A moment hierarchy for spins 5/2 on a 9-site fragment of the face-centred cubic lattice

All 9 sites have spin s = 5/2. H = Σ J Sᵢ·Sⱼ over 14 bonds:
J = 1 on 1–2, 1–4, 1–5, 1–7, 2–4, 2–5, 3–5, 3–9, 4–6, 4–7, 4–8, 5–7, 5–9, 6–8
It has 1.0×10⁷ states and 16 site symmetries. Enclose its ground-state energy E₀.

Bounds are rounded outwards (lower ones down, upper ones up). Gaps and percentages come from the printed bounds.

Luttinger–Tisza. As a matrix, J + diag(μ) ⪰ 0 for μ = 1 on {1,3,6,8,9}, 2 on {2,7} and 3 on {4,5}. Then H + ½Σ μSᵢ² is a sum of squares, and E₀ ≥ −½Σ μ s(s+1) = −½(5×1×8.75 + 2×2×8.75 + 2×3×8.75) ≥ −65.625. With s² instead, unentangled states have ⟨H⟩ ≥ −46.875.

Or split H into solvable pieces and their symmetry images, and add up the minima. S(A) sums the spins on the sites A:
  0.5 S(2,7)·S(4,5) ≥ −0.5×5×(5 + 1) = −15
  0.25 S(1,2,4)² ≥ 0.25×(1/2)×(3/2) = 0.1875; likewise S(1,2,5)², S(1,4,7)² and S(1,5,7)²
  0.5 S(3,5,9)² ≥ 0.5×(1/2)×(3/2) = 0.375; likewise S(4,6,8)²
Pairs in several pieces get their full J: 2×0.5 = 1 on 1–2, 1–4, 2–4 (and pairs equivalent by symmetry). Subtract the squares' s(s+1) terms, 6×8.75 = 52.5. So E₀ ≥ −15 + 4×0.1875 + 2×0.375 − 52.5 = −66. Luttinger–Tisza's optimum would make 0.5 S(3,5,9)² ≈ 0.00, below its minimum.

From above, couple spins of sizes a and b to c (a ⊗ b → c), step by step. In a coupled state Sᵢ acts as gᵢS(A) (projection theorem), with g = 1 at first. Joining A to B adds the energy K times the product S(A)·S(B), where K = Σ J gᵢgⱼ over the bonds between them:
  Align S(2,7) to 5: g = 1/2.
  S₃ with S₉, 5/2 ⊗ 5/2 → 2: product (6 − 8.75 − 8.75)/2 = −5.75, K = 1, energy −5.75; g scales by 1/2 and 1/2.
  S₁ with S(2,7), 5/2 ⊗ 5 → 9/2: product (24.75 − 8.75 − 30)/2 = −7, K = 2×1×(1/2) = 1, energy −7; g scales by (8.75 − 7)/24.75 = 7/99 and 92/99.
  S(1,2,7) with S(3,9), 9/2 ⊗ 2 → 13/2: product (48.75 − 24.75 − 6)/2 = 9, K = 0, energy 0; g scales by (24.75 + 9)/48.75 = 9/13 and 4/13.
  S₆ with S₈, 5/2 ⊗ 5/2 → 2: product (6 − 8.75 − 8.75)/2 = −5.75, K = 1, energy −5.75; g scales by 1/2 and 1/2.
  S(1,2,3,7,9) with S₅, 13/2 ⊗ 5/2 → 4: product (20 − 48.75 − 8.75)/2 = −18.75, K = 1×(7/143) + 2×1×(46/143) + 2×1×(2/13) = 1, energy −18.75; g scales by (48.75 − 18.75)/20 = 3/2 and −1/2.
  S(1,2,3,5,7,9) with S(6,8), 4 ⊗ 2 → 6: product (42 − 20 − 6)/2 = 8, K = 0, energy 0; g scales by (20 + 8)/42 = 2/3 and 1/3.
  S(1,2,3,5…9) with S₄, 6 ⊗ 5/2 → 7/2: product (15.75 − 42 − 8.75)/2 = −17.5, K = 1×(7/143) + 2×1×(46/143) + 2×1×(1/6) = 40/39, energy −700/39.
So E₀ ≤ −2×5.75 − 7 − 18.75 − 700/39 = −8611/156, with S = 7/2.

Matrix-product states of spin 7/2 keeping 10, 30 and 100 multiplets (2 s) certify E₀ ≤ −55.539, −55.6347 and −55.6352. From below, minimize ⟨H⟩ over moments that obey ⟨O†O⟩ ≥ 0 for O in a growing span of operators, and two commutator conditions that any ground state meets. Quadratics are Sᵢ·Sⱼ, Sᵢ×Sⱼ and the symmetric traceless tensors SᵢᵃSⱼᵇ (also with i = j). Gaps are relative to the best trial energy, −55.6352:
  the identity and the 9 spins, which is Luttinger–Tisza with the best μ (11 moments, <0.1 s): E₀ ≥ −65.625, gap 18%
  + quadratics on the 14 bonds (82 moments, <0.1 s): E₀ ≥ −56.359, gap 1.3%
  + quadratics on 28 pairs within distance 2 (125 moments, 0.1 s): E₀ ≥ −55.952, gap 0.57%
  + quadratics on all 36 pairs (131 moments, 0.1 s): E₀ ≥ −55.883, gap 0.45%
  + ⟨[H, Sᵢ·Sⱼ×Sₖ]⟩ = 0 (131 moments, <0.1 s): E₀ ≥ −55.876, gap 0.43%
  + ⟨[O†, [H, O]]⟩ ≥ 0 (131 moments, 0.4 s): E₀ ≥ −55.859, gap 0.40%
  + Sᵢ(Sⱼ·Sₖ) and Sᵢ·Sⱼ×Sₖ on connected sites (486 moments, 0.6 s): E₀ ≥ −55.6438, gap 0.015%
So −6.18265 ≤ E₀/9 ≤ −6.18168. Entanglement gains at least −46.875 + 55.6352 = 8.7602, and the enclosure's width, 0.0086, is 0.098% of that.

The quadratics gain 9.742 in reaching −55.883. That bound falls to −57.430 (16% of the gain lost) without Sᵢ·Sⱼ, falls to −64.036 (84% of the gain lost) without Sᵢ×Sⱼ and falls to −55.935 (under 1% of the gain lost) without the tensors.

Uncertified mean ⟨Sᵢ·Sⱼ⟩ in the last relaxation (trial state in brackets), for 34 of the 36 pairs:
  distance 1: −3.32 (−3.50) on 2 pairs like 1–2, −1.07 (−0.90) on 2 pairs like 1–4, −5.92 (−5.91) on 4 pairs like 2–4, −2.91 (−2.93) on 4 pairs like 3–5, −5.77 (−5.75) on 2 pairs like 3–9
  distance 2: 0.37 (0.31) on 4 pairs like 1–3, 2.03 (2.03) on 8 pairs like 2–3
  distance 3: −2.28 (−2.29) on 4 pairs like 3–4
  distance 4: 0.92 (0.93) on 4 pairs like 3–6
The pieces' gap of 19% arises as the trial state's unrounded correlations give 0.5 S(2,7)·S(4,5) ≈ −11.8 against −15, 0.25 S(1,2,4)² ≈ 1.4 against 0.1875 and 0.5 S(3,5,9)² ≈ 1.5 against 0.375.

With ⟨H⟩ at most the trial energy, quadratics and commutators certify that in any ground state ⟨Sᵢ·Sⱼ⟩, averaged over the 2 pairs like 1–4, is in [−2.71, 0.67], which leaves its sign open. Likewise 8.9 ≤ S(S+1) ≤ 28.3, so the total spin is between 7/2 and 9/2.